The scattering length of the Buckingham polarization potential in the s wave, bounded by its Born series

In the continuum in three dimensions, H = −∇² + g v(r) (ħ = 1, mass ½), with v(r) = 1/(1 + r²)². At zero energy and ℓ = 0 the radial function R approaches 1 − a/r. How tightly do N Born terms confine a at g = −1.8 and g = 20, and what changes with v divided by 1 + r²?

Bounds are rounded outwards (lower ones down, upper ones up), as is the limit on the eigenvalues x, but coefficients in formulas go to the nearest. Percentages, except shares of μ, come from the printed numbers.

In the Born series a = m₀g − m₁g² + m₂g³ − …, each order inserts v and the zero-energy Green function 1/max(r, s) once more. Piecewise Taylor polynomials enclose these nested integrals in 2.9 s:

m₀ = ∫ r² v dr = π/4 ≈ 0.7853982
m₁ ≈ 0.1963495, m₂ ≈ 0.06331625, m₃ ≈ 0.02098648, m₄ ≈ 0.006988040, m₅ ≈ 0.002328862, m₆ ≈ 0.0007762552

These are moments of a positive measure μ on the eigenvalues x of the Birman–Schwinger kernel K = √v (−∇²)⁻¹ √v, and a = ∫ g dμ/(1 + gx). Here Tr K = 1/2 = 0.5 and Tr K² ≈ 0.11685, which exceeds each x², so 0 < x < 1/2.9. For g > −2.9, Jensen's inequality for dμ shows that 0.785398g/(1 + 0.250000g) is below a for repulsion and above it for attraction. For x dμ it gives a ≤ 0.785398g − 0.196350g²/(1 + 0.322467g). For (1 − 2.9x)dμ, whose mean is (m₁ − 2.9m₂)/(m₀ − 2.9m₁) ≈ 0.0589505, it gives a ≥ 0.260523g/(1 + 0.0589505g) + 0.524876g/(1 + 10g/29). With m₀m₂ − m₁² ≈ 0.011175, m₀m₃ − m₁m₂ ≈ 0.0040506 and m₁m₃ − m₂² ≈ 0.00011174, the two-point Gauss rule sharpens the first formula to (0.785398g + 0.0883268g²)/(1 + 0.362461g + 0.00999853g²). Decimals are shown rounded, while these formulas, the Born sums and the bounds use unrounded ones. The tables use such rules for N moments, fixing nodes at the ends of the range as needed (Radau, Lobatto), and gaps are relative to a as found by direct integration.

At g = −1.8 the sector has no bound state, since 1.8 < 2.9:
N | Born sum | lower | upper | gap
1 | −1.414 | −3.73 | −1.41 | 78%
2 | −2.050 | −3.10 | −2.57 | 18%
3 | −2.419 | −3.016 | −2.930 | 2.9%
4 | −2.639 | −2.988 | −2.9674 | 0.69%
5 | −2.772 | −2.9720 | −2.969451 | 0.086%
6 | −2.851 | −2.96963 | −2.9695181 | 0.0038%
Direct integration (uncertified) gives −2.9695198, so the four-term sum misses by 11% and the Gauss rule by 0.071%.

At g = 20 the series diverges, its radius being below m₀/m₁ ≈ 4.000:
N | Born sum | lower | upper | gap
1 | 15.71 | 1.98 | 15.8 | 317%
2 | −62.83 | 2.61 | 5.77 | 72%
3 | 443.7 | 3.72 | 5.17 | 33%
4 | −2914 | 4.16 | 4.85 | 16%
5 | 19450 | 4.20 | 4.401 | 4.6%
6 | −129600 | 4.3517 | 4.393 | 0.95%
7 | 864000 | 4.3529 | 4.3600 | 0.16%
Direct integration (uncertified) gives 4.3589, so the upper bound has 71% of the slack at N = 4.

With v divided by 1 + r²:
m₀ = ∫ r² v dr = π/16 ≈ 0.1963495
m₁ ≈ 0.03067962, m₂ ≈ 0.005332836, m₃ ≈ 0.0009386469
Now Tr K = 1/4 = 0.25 and Tr K² ≈ 0.032326, so 0 < x < 1/5.5. For g > −5.5, 0.0377576g/(1 + 0.0488567g) + 0.158592g/(1 + 2g/11) ≤ a ≤ 0.196350g − 0.0306796g²/(1 + 0.173823g). At g = −1.8 that is −0.49886 ≤ a ≤ −0.49809, around the integrated −0.4983691, a gap of 0.15% instead of 2.9%. The Gauss rule (0.196350g + 0.00770238g²)/(1 + 0.195478g + 0.00338351g²) gives a ≤ −0.4983648. Numerically, the largest x is 1/5.668 instead of 1/3.000, and its share of μ 87% instead of 72%.